6 bosons with Coulomb and harmonic forces in 3D

In the 3D continuum (ħ = 1), 6 bosons have H = Σ pᵢ²/2 + Σ (−1/rᵢⱼ + 2rᵢⱼ²), with 15 pairs. Bound the lowest energy E at zero total momentum.

Final and intermediate bounds are rounded outwards (lower ones down, upper ones up), with their coefficients rounded in the safe direction. Gaps come from the printed numbers.

1. Hall and Post's identity. At zero total momentum Σ pᵢ² = Σ (pᵢ − pⱼ)²/6, so H is 1/3 of a sum over pairs of h = −∇² − 3/r + 6r².

2. A Coulomb envelope. Positive powers of r are convex in 1/r, so they lie above their tangents, and −∇² − g/r ≥ −g²/(2ℓ + 2)² at angular momentum ℓ.
Touching at r = 0.47, h ≥ −∇² + 3.9762 − 4.245876/r ≥ 3.9762 − 4.245876²/4 ≥ −0.531.
So E ≥ 5(−0.531) ≥ −2.66.

3. Local energies. If φu > 0 and Q = r(h − ε)(φu)/φ ≥ 0, then h ≥ ε at that angular momentum, by Barta's inequality. The polynomial u is the series solution of Q = 0, cut off and rounded down.
ε = 0.8, φ = exp(−2r − 0.61r²): Q = −ru″ − (2 − 4r − 2.44r²)u′ + (1 − 1.14r − 4.88r² + 4.5116r³)u.
Then u = 1 + 0.5r gives Q ≥ 1.36r − 4.23r² + 2.07r³ + 2.25r⁴ ≥ r(r − 0.543)²(4.513 + 2.25r), term by term.
ε = 1.04, φ = exp(−2.1r − 0.97r²): Q = −ru″ − (2 − 4.2r − 3.88r²)u′ + (1.2 + 0.37r − 8.148r² + 2.2364r³)u.
Then u = 1 + 0.6r + 0.601r² gives Q ≥ 0.004r + 0.1716r² + 2.233r³ − 3.556r⁴ + 1.344r⁵ ≥ r²(r − 1.356)²(0.088928 + 1.344r), term by term.
ε = 1.15, φ = exp(−2.7r − 0.97r²): Q = −ru″ − (2 − 5.4r − 3.88r²)u′ + (2.4 − 2.62r − 10.476r² + 2.2364r³)u.
Then u = 1 + 1.2r + 1.123r² + 0.4883r³ + 0.2259r⁴ gives Q ≥ 0.002r + 0.0018r³ + 0.74519r⁴ + 0.31015r⁵ − 1.2745r⁶ + 0.50520r⁷ ≥ r⁴(r − 1.55)²(0.2916 + 0.50520r), term by term.
The first polynomial gives E ≥ 5·0.8 = 4, and the last E ≥ 5·1.15 = 5.75.

4. A trial state. With all 6 in exp(−r²/2), the relative motion has the oscillator energy 15/2, half of it kinetic, and Σ⟨1/rᵢⱼ⟩ = 15·√(2/π) ≥ 11.968 and Σ⟨rᵢⱼ²⟩ = 15·3 = 45.

5. The upper bound. Stretching that state by t gives ⟨H⟩ ≤ 15/(4t²) − 11.968/t + 90t². At t = 0.36, E ≤ 7.36.

Result: 5.75 ≤ E ≤ 7.36. Relative to the trial state's kinetic energy, (15/4)/0.36² ≈ 28.9, the gaps are 34.7% (Coulomb envelope), 11.6% (first polynomial) and 5.6% (last polynomial). The pair's numerical solution, which guided each ε, would give 5.97 (uncertified).

Second case. 6 bosons have H = Σ pᵢ²/2 + Σ (−1/rᵢⱼ + 8rᵢⱼ²), with 15 pairs.

1. Hall and Post's identity. At zero total momentum Σ pᵢ² = Σ (pᵢ − pⱼ)²/6, so H is 1/3 of a sum over pairs of h = −∇² − 3/r + 24r².

2. A Coulomb envelope.
Touching at r = 0.37, h ≥ −∇² + 9.8568 − 5.431344/r ≥ 9.8568 − 5.431344²/4 ≥ 2.481.
So E ≥ 5·2.481 ≥ 12.40.

3. Local energies.
ε = 5.7, φ = exp(−1.6r − 1.9r²): Q = −ru″ − (2 − 3.2r − 7.6r²)u′ + (0.2 + 3.14r − 12.16r² + 9.56r³)u.
Then u = 1 + 0.1r gives Q ≥ 3.48r − 11.1r² + 8.34r³ + 0.956r⁴ ≥ r(r − 0.6030)²(9.4929 + 0.956r), term by term.
ε = 6.20, φ = exp(−2.7r − 1.9r²): Q = −ru″ − (2 − 5.4r − 7.6r²)u′ + (2.4 − 2.09r − 20.52r² + 9.56r³)u.
Then u = 1 + 1.2r + 1.21r² gives Q ≥ 0.01r + 2.064r² + 0.7991r³ − 13.36r⁴ + 11.56r⁵ ≥ r²(r − 0.74)²(3.74 + 11.56r), term by term.
ε = 6.33, φ = exp(−2.7r − 1.9r²): Q = −ru″ − (2 − 5.4r − 7.6r²)u′ + (2.4 − 2.22r − 20.52r² + 9.56r³)u.
Then u = 1 + 1.2r + 1.19r² + 0.137r³ gives Q ≥ 2.930r³ − 10.13r⁴ + 8.565r⁵ + 1.309r⁶ ≥ r³(r − 0.53)²(9.95 + 1.309r), term by term.
The first polynomial gives E ≥ 5·5.7 = 28.5, and the last E ≥ 5·6.33 = 31.65.

4. A trial state. As in the last case.

5. The upper bound. Stretching that state by t gives ⟨H⟩ ≤ 15/(4t²) − 11.968/t + 360t². At t = 0.276, E ≤ 33.29.

Result: 31.65 ≤ E ≤ 33.29. Relative to the trial state's kinetic energy, (15/4)/0.276² ≈ 49.2, the gaps are 42.5% (Coulomb envelope), 9.7% (first polynomial) and 3.3% (last polynomial). The pair's numerical solution would give 31.99 (uncertified).